A one-dimensional complex A₃B₂ with contact forces

The real line holds three bosons A of mass 3 and charge −1 and two bosons B of mass 2 and charge 1. H = Σpᵢ²/2mᵢ + Σgᵢⱼδ(xᵢ − xⱼ) over ten pairs (ħ = 1), with the charges' products g(AA) = 1, g(AB) = −1 and g(BB) = 1. Is A₃B₂ stable, and where is the bottom E of its spectrum?

Decimal bounds, including those on the margin of stability, are rounded outwards (lower ones down, upper ones up). Percentages come from the printed bounds.

A pair of reduced mass μ has the cusp exp(−κ|x|), with κ = −μg: κ(AA) = −1 × 3/2 = −3/2, κ(AB) = 1 × 6/5 = 6/5 and κ(BB) = −1 × 1 = −1. So AB is bound at −½ × 6/5 × 1 = −3/5.

Hall–Post: the internal kinetic energy is the sum of the pairs' relative ones with weights (mᵢ + mⱼ)/13, and each weight divides that pair's energy. Dropping the AA and BB repulsion leaves E ≥ −6 × (3/5)/(5/13) = −234/25 = −9.3600.

Barta: E is at least the least Hψ/ψ of any positive ψ. The product ψ of the ten cusps cancels every δ, and decays in each gap at the rate a = Σκ of the pairs spanning it. With vᵢ = −∂ᵢ ln ψ/mᵢ, the six orderings up to reflection have
ordering | a | v | Hψ/ψ = −Σ½mv²
AAABB | −3/5, 9/5, 36/5, 13/5 | 1/5, −4/5, −9/5, 23/10, 13/10 | −3/50 − 24/25 − 243/50 − 529/100 − 169/100 = −643/50
AABAB | −3/5, 9/5, −2/5, 13/5 | 1/5, −4/5, 11/10, −1, 13/10 | −3/50 − 24/25 − 121/100 − 3/2 − 169/100 = −271/50
AABBA | −3/5, 9/5, −2/5, −3/5 | 1/5, −4/5, 11/10, 1/10, −1/5 | −3/50 − 24/25 − 121/100 − 1/100 − 3/50 = −23/10
ABAAB | −3/5, −2/5, −2/5, 13/5 | 1/5, −1/10, 0, −1, 13/10 | −3/50 − 1/100 − 3/2 − 169/100 = −163/50
ABABA | −3/5, −2/5, −2/5, −3/5 | 1/5, −1/10, 0, 1/10, −1/5 | −3/50 − 1/100 − 1/100 − 3/50 = −7/50
BAAAB | 13/5, −2/5, −2/5, 13/5 | −13/10, 1, 0, −1, 13/10 | −169/100 − 3/2 − 3/2 − 169/100 = −319/50
The least value, in AAABB, proves E ≥ −643/50 = −12.8600. The rate between A and A₂B₂ is −3/5, so ψ is not normalizable and is no trial state.

The v need not be a gradient. Squaring ∂ᵢ + mᵢvᵢ proves E ≥ −max Σ½mv² whenever the separation speeds of two neighbours, before and after their exchange, add up to at least −2g: −2 for AA, 2 for AB and −2 for BB. The optimum rounds to this, with v reversed and negated in mirror images.
ordering | v | Σ½mv²
AAABB | 0, 0, −0.91, 1.19, 0.19 | 2.69435
AABAB | 0, −0.98, 0.21, 0.11, 1.09 | 2.69095
AABBA | 0, −0.96, 0.68, −0.32, 0.7 | 2.6822
ABAAB | −0.72, −0.22, 0.59, −0.41, 1.04 | 2.6819
ABABA | −0.91, −0.36, 0, 0.36, 0.91 | 2.7435
BAAAB | −0.9, 0.6, 0, −0.6, 0.9 | 2.7
In ABAAB, for instance, AB has 0.5 + 1.5 = 2 with BAAAB, BA has 0.81 + 1.19 = 2 with AABAB, AA has 2 × (−1) = −2 and AB has 1.45 + 0.55 = 2 with ABABA. Hence E ≥ −2.7435.

For an upper bound, let the rate in a gap depend freely on the two groups that it separates: a = 1.2 for A–A₂B₂, 2.2 for B–A₃B, 3.1 for A₂–AB₂, 1.4 for AB–A₂B and 5.6 for B₂–A₃.
ordering | probability | v | Σ½mv² | contacts Σga
AAABB | 0.0315 | −0.4, −19/30, −5/6, 1.7, 1.1 | 5.983 | 1.2 + 3.1 − 5.6 + 2.2 = 0.9
AABAB | 0.1261 | −0.4, −19/30, 0.85, −4/15, 1.1 | 2.881 | 1.2 − 3.1 − 1.4 − 2.2 = −5.5
AABBA | 0.2312 | −0.4, −19/30, 0.85, 0.1, 0.4 | 1.814 | 1.2 − 3.1 + 1.4 − 1.2 = −1.7
ABAAB | 0.2792 | −0.4, −0.1, 0, −4/15, 1.1 | 1.567 | −1.2 − 1.4 + 1.4 − 2.2 = −3.4
ABABA | 0.2559 | −0.4, −0.1, 0, 0.1, 0.4 | 0.5000 | −1.2 − 1.4 − 1.4 − 1.2 = −5.2
BAAAB | 0.0761 | −1.1, 4/15, 0, −4/15, 1.1 | 2.633 | −2.2 + 1.4 + 1.4 − 2.2 = −1.6
The unrounded entries give E ≤ −1.7228, and sums of 3, 8 and 24 such functions, with identical particles told apart and then symmetrized, give −1.8652, −1.9262 and −1.9505 (8.5 s).

Against E ≤ −1.9505, relative gaps are 380% for Hall–Post, 559% for Barta and 38% for the unrounded v, whose bound is −2.6934 (0.13 s). Dropping the AA repulsion lowers that to −4.072. Dropping the BB repulsion lowers that to −3.357. Uncertified, the optimum's multipliers (and the trial state) give probability 0.217 (0.265) to ABAAB, 0.199 (0.215) to AABBA and 0.083 (0.207) to ABABA, the trial state's three likeliest orderings, while ⟨δ⟩ is 0.06 (0.31) for AA, 0.99 (0.87) for AB and 0.36 (0.42) for BB.

The same bound on the fragments gives thresholds of at least −1.9193 for A + A₂B₂, at least −1.7459 for AB + A₂B, at least −1.5368 for B + A₃B, at least −1.0020 for A₂ + AB₂ and 0 for B₂ + A₃. So A₃B₂ is stable, by at least 0.0312, or about 1.6% of |E|.